Moment hierarchy for the transverse-field Ising ferromagnet on a bond-depleted body-centred cubic lattice, J = (−0.6, −0.8, −1, −0.5), h = 3.5

Spins 1/2 with Pauli matrices X, Y, Z sit on an infinite body-centred cubic lattice with 1/8 of its bonds removed. Its 3D cell has two sites (A, B), and B(0,0,−1) is B shifted by (0,0,−1) cells. Each cell's seven bonds form four symmetry classes:
class 1, J₁ = −0.6: A–B, A–B(0,0,−1), A–B(1,1,0), A–B(1,1,−1) (making sheets)
class 2, J₂ = −0.8: B–B(1,0,0) (making chains)
class 3, J₃ = −1: A–A(1,0,0) (making chains)
class 4, J₄ = −0.5: A–A(0,1,0) (making chains)
H = Σ J ZᵢZⱼ − h Σ Xᵢ counts each bond once, with h = 3.5. Bound the ground-state energy per site, e.

Bounds and proved ranges are rounded outwards (lower ends down, upper ends up). Gaps and percentages come from the printed numbers.

Let z₁, z₂, z₃, z₄ be the means of ⟨ZZ⟩ over each class and x(A), x(B) those of ⟨X⟩ over each letter's sites. Then e = −1.2 z₁ − 0.4 z₂ − 0.5 z₃ − 0.25 z₄ − 1.75 x(A) − 1.75 x(B). Squares give a first bound. Products are symmetrized, so that anticommuting strings cancel, and a string outside H is bounded by ±1.
Call A site 0 and B, B(0,0,−1), B(1,1,0), B(1,1,−1), A(1,0,0), A(−1,0,0), A(0,1,0), A(0,−1,0) sites 1 to 8, with T₁ = Z₀Z₁+Z₀Z₂+Z₀Z₃+Z₀Z₄, T₂ = Z₀Z₅+Z₀Z₆, T₃ = Z₀Z₇+Z₀Z₈ and T₄ = X₀. For V = −1.2 + 0.06 T₁ + 0.14 T₂ + 0.07 T₃ + T₄,
  0 ≤ V² = 1.44 − 0.144 T₁ − 0.336 T₂ − 0.168 T₃ − 2.4 T₄ + 0.0036 T₁² + 0.0168 T₁T₂ + 0.0084 T₁T₃ + 0.12 T₁T₄ + 0.0196 T₂² + 0.0196 T₂T₃ + 0.28 T₂T₄ + 0.0049 T₃² + 0.14 T₃T₄ + T₄².
On average T₁ = 4z₁, T₂ = 2z₃, T₃ = 2z₄, T₄ = x(A), T₁² ≤ 16, T₁T₂ ≤ 8, T₁T₃ ≤ 8, T₁T₄ = 0, T₂² ≤ 4, T₂T₃ ≤ 4, T₂T₄ = 0, T₃² ≤ 4, T₃T₄ = 0 and T₄² = 1, so −0.576 z₁ − 0.672 z₃ − 0.336 z₄ − 2.4 x(A) ≥ −2.8756.
Call B site 0 and A, A(0,0,1), A(−1,−1,0), A(−1,−1,1), B(1,0,0), B(−1,0,0) sites 1 to 6, with T₁ = Z₀Z₁+Z₀Z₂+Z₀Z₃+Z₀Z₄, T₂ = Z₀Z₅+Z₀Z₆ and T₃ = X₀. For V = −1.2 + 0.11 T₁ + 0.11 T₂ + T₃,
  0 ≤ V² = 1.44 − 0.264 T₁ − 0.264 T₂ − 2.4 T₃ + 0.0121 T₁² + 0.0242 T₁T₂ + 0.22 T₁T₃ + 0.0121 T₂² + 0.22 T₂T₃ + T₃².
On average T₁ = 4z₁, T₂ = 2z₂, T₃ = x(B), T₁² ≤ 16, T₁T₂ ≤ 8, T₁T₃ = 0, T₂² ≤ 4, T₂T₃ = 0 and T₃² = 1, so −1.056 z₁ − 0.528 z₂ − 2.4 x(B) ≥ −2.8756.
Multiplying by 35/48 and 35/48 and adding gives e ≥ −4.19359 + R, with the remainder R = −0.01 z₁ − 0.015 z₂ − 0.01 z₃ − 0.005 z₄. Since z₁ ≤ 1, z₂ ≤ 1, z₃ ≤ 1 and z₄ ≤ 1, R ≥ −0.04. So e ≥ −4.2336.

Any state bounds e from above. These repeat a unit along the given cell vectors, perhaps with commuting or disjoint gates on top, so that interval arithmetic can evaluate them on the infinite lattice.
optimized unit | repeated by | e ≤
two unentangled spins | (1,0,0) (0,1,0) (0,0,1) | −3.6658
two spins with 7 commuting gates exp(−iθSᶻSᶻ), one a bond, in local axes | (1,0,0) (0,1,0) (0,0,1) | −3.6966
one 16-site cluster | (2,1,1) (1,1,−1) (1,−2,0) | −3.6848
one 16-site cluster joined by four 4-site gates | (2,1,1) (1,1,−1) (1,−2,0) | −3.6939

The matrix ⟨P†Q⟩ over any list of operators is positive semidefinite in every state. A ground state averaged over symmetries keeps its energy, so entries can be equated under translations and 4 point operations, and many vanish or coincide by spin symmetries and time reversal. Optimizing over the remaining entries, or moments, is a semidefinite program, whose dual certificate is verified in interval arithmetic. Lists are centred on A and B, with 1 included, and reach is the sum of an operator's sites' distances from the centre, in bonds. For example, with A, B, A(1,0,0), A(0,1,0) as sites 0 to 3, the matrix's real part includes
P \ Q | Z₀ | Z₁ | Z₂ | Z₃ | iY₀
Z₀ | 1 | z₁ | z₃ | z₄ | x(A)
Z₁ | z₁ | 1 | ⟨Z₁Z₂⟩ | ⟨Z₁Z₃⟩ | 0
Z₂ | z₃ | ⟨Z₁Z₂⟩ | 1 | ⟨Z₂Z₃⟩ | 0
Z₃ | z₄ | ⟨Z₁Z₃⟩ | ⟨Z₂Z₃⟩ | 1 | 0
iY₀ | x(A) | 0 | 0 | 0 | 1

rung | operators added (how many at each centre) | moments | e ≥ | relative gap to −3.6966 | seconds
1 | X, Y, Z to reach 1 (27+21); H's own bond strings to reach 1 (8+6) | 78 | −3.8151 | 3.2% | <0.1
2 | X, Y, Z to reach 2 (105+87) | 355 | −3.7404 | 1.2% | 0.2
3 | other Pauli strings on bonds to reach 1 (64+48) | 851 | −3.7239 | 0.74% | 0.7
4 | X, Y, Z to reach 3 (273+243); H's own bond strings to reach 3 (56+44) | 3022 | −3.7135 | 0.46% | 11

Starting from rung 3's −3.7239, each group of operators is either dropped or extended by one shell, and the extensions' gains were used to choose rung 4:
operators | e ≥ if dropped | next reach (how many) | moments | e ≥ if extended
X, Y, Z | −3.7957 | 3 (273+243) | 2277 | −3.7135
H's own bond strings | −3.7239 | 3 (56+44) | 1509 | −3.7239
other Pauli strings on bonds | −3.7404 | not run | – | –
Dropping X, Y, Z costs most, 0.0718 or 263% of that rung's gap. Of the extensions that were run, that of X, Y, Z gains most, 0.0104 or 38% of that rung's gap.

Rung 4 raises the −4.2336 worked out above to −3.7135, with a separate certificate that isn't printed. So −3.7135 ≤ e ≤ −3.6966, which is 0.0308 to 0.0477 below the unentangled state's −3.6658. Quantum Monte Carlo on 1200 sites at temperature 1/10 gives an uncertified −3.7013 ± 0.0013. Minimizing and maximizing a mean under rung 3 and e ≤ −3.6966 bounds it too.
symmetry-averaged mean | rung 4, uncertified | best trial state | proved range
z₁ | 0.393 | 0.399 | 0.212 to 0.548
z₂ | 0.358 | 0.359 | 0.167 to 0.538
z₃ | 0.472 | 0.479 | not run
z₄ | 0.448 | 0.460 | not run
x(A) | 0.747 | 0.735 | not run
x(B) | 0.825 | 0.819 | 0.705 to 0.930
ZZ on A–B(1,0,0) (2 steps) | 0.369 | not run | 0.171 to 0.538
ZZ on A–A(1,1,0) (2 steps) | 0.437 | not run | 0.181 to 0.640
ZZ on A–A(1,0,1) (3 steps) | 0.423 | not run | 0.152 to 0.643
ZZ on A–A(0,1,1) (3 steps) | 0.421 | not run | not run
ZZ on A–A(1,−1,1) (4 steps) | 0.426 | not run | not run

At other values of h, rung 3 and a state with commuting gates, its repeating unit and angles chosen afresh for each row, give these bounds, beside some of the rung's uncertified means:
h | e ≥ | e ≤ | relative gap | x(A) | x(B) | ZZ on A–B(1,0,0)
0.5 | −2.3774 | −2.3772 | 0.0084% | 0.09 | 0.13 | 0.99
1.5 | −2.5984 | −2.5953 | 0.12% | 0.29 | 0.38 | 0.89
2.5 | −3.0461 | −3.0338 | 0.41% | 0.51 | 0.61 | 0.68
4.5 | −4.6115 | −4.5900 | 0.47% | 0.94 | 0.96 | 0.08
5.5 | −5.5827 | −5.5743 | 0.15% | 0.98 | 0.98 | 0.03
7.5 | −7.5576 | −7.5549 | 0.036% | 0.99 | 0.99 | 0.01